A sum of squares for two coupled anharmonic coordinates

(a) A particle in two dimensions has H = −∇² + V with V = x⁴/2 + 2x²y² + 9y⁴ − x²/4 + 4y² (ħ²/2m = 1). E₀ is its lowest energy. Enclose E₀ between a sum of squares and a Gaussian.
(b) As in (a), with V = x⁴/2 + 2x²y² + 9y⁴ − x²/2 + 4y².
(c) As in (a), with V = x⁴/2 + 2x²y² + 9y⁴ − 2x² + 4y².

Bounds are rounded outwards (lower ones down, upper ones up). Gaps and percentages come from the rounded numbers as printed.

(a) For any real vector field W, H = ΣAᵢ†Aᵢ + U with Aᵢ = ∂ᵢ + Wᵢ and U = V + div W − |W|². So E₀ ≥ min U.

W = (x, y) has div W = 2 and |W|² = x² + y², so
  U = x⁴/2 + 2x²y² + 9y⁴ − 5x²/4 + 3y² + 2
    = (1/2)(x² − 5/4)² + 9y⁴ + 2x²y² + 3y² + 39/32
and E₀ ≥ 39/32 > 1.21.

W = (3x/4, 11y/4) has div W = 7/2 and |W|² = 9x²/16 + 121y²/16, so
  U = x⁴/2 + 2x²y² + 9y⁴ − 13x²/16 − 57y²/16 + 7/2
    = (1/2)(x² + 3y²/2 − 13/16)² + (63/8)(y² − 25/168)² + x²y²/2 + 671/224
and E₀ ≥ 671/224 > 2.99.

Upper bound. Let ψ² be Gaussian with variances (α, β) and mean 0, so that its kinetic energy is 1/(4α) + 1/(4β). Here ⟨V⟩ = 3α²/2 + 2αβ + 27β² − α/4 + 4β. With α = 2/5 and β = 3/20, E₀ ≤ (5/8 + 5/3) + (6/25 + 3/25 + 243/400 − 1/10 + 3/5) = 4511/1200 < 3.76.

So 2.99 ≤ E₀ ≤ 3.76, a gap of 21% of the zero-point energy (3.74). Numerically (uncertified) E₀ ≈ 3.707. On the same scale the lower bounds 1.21 and 2.99 miss it by 67% and 19%, and the upper by 1.4%.

(b) W = (x, y) has div W = 2 and |W|² = x² + y², so
  U = x⁴/2 + 2x²y² + 9y⁴ − 3x²/2 + 3y² + 2
    = (1/2)(x² − 3/2)² + 9y⁴ + 2x²y² + 3y² + 7/8
and E₀ ≥ 7/8 > 0.87.

W = (2x/3, 3y) has div W = 11/3 and |W|² = 4x²/9 + 9y², so
  U = x⁴/2 + 2x²y² + 9y⁴ − 17x²/18 − 5y² + 11/3
    = (1/2)(x² + 2y² − 17/18)² + 7(y² − 2/9)² + 23/8
and E₀ ≥ 23/8 > 2.87.

Upper bound. Here ⟨V⟩ = 3α²/2 + 2αβ + 27β² − α/2 + 4β. With α = 1/2 and β = 1/8, E₀ ≤ (1/2 + 2) + (3/8 + 1/8 + 27/64 − 1/4 + 1/2) = 235/64 < 3.68.

So 2.87 ≤ E₀ ≤ 3.68, a gap of 22% of the zero-point energy (3.71). Numerically (uncertified) E₀ ≈ 3.589. On the same scale the lower bounds 0.87 and 2.87 miss it by 73% and 19%, and the upper by 2.5%.

(c) W = (x/2, y/2) has div W = 1 and |W|² = x²/4 + y²/4, so
  U = x⁴/2 + 2x²y² + 9y⁴ − 9x²/4 + 15y²/4 + 1
    = (1/2)(x² + y² − 9/4)² + 17y⁴/2 + x²y² + 6y² − 49/32
and E₀ ≥ −49/32 > −1.54.

W = (x/4, 3y) has div W = 13/4 and |W|² = x²/16 + 9y², so
  U = x⁴/2 + 2x²y² + 9y⁴ − 33x²/16 − 5y² + 13/4
    = (1/2)(x² + 2y² − 33/16)² + 7(y² − 1/16)² + 561/512
and E₀ ≥ 561/512 > 1.09.

Upper bound. Here ⟨V⟩ = 3α²/2 + 2αβ + 27β² − 2α + 4β. With α = 2/3 and β = 1/6, E₀ ≤ (3/8 + 3/2) + (2/3 + 2/9 + 3/4 − 4/3 + 2/3) = 205/72 < 2.85.

So 1.09 ≤ E₀ ≤ 2.85, a gap of 39% of the zero-point energy (4.56). Numerically (uncertified) E₀ ≈ 2.556. On the same scale the lower bounds −1.54 and 1.09 miss it by 90% and 32%, and the upper by 6.4%.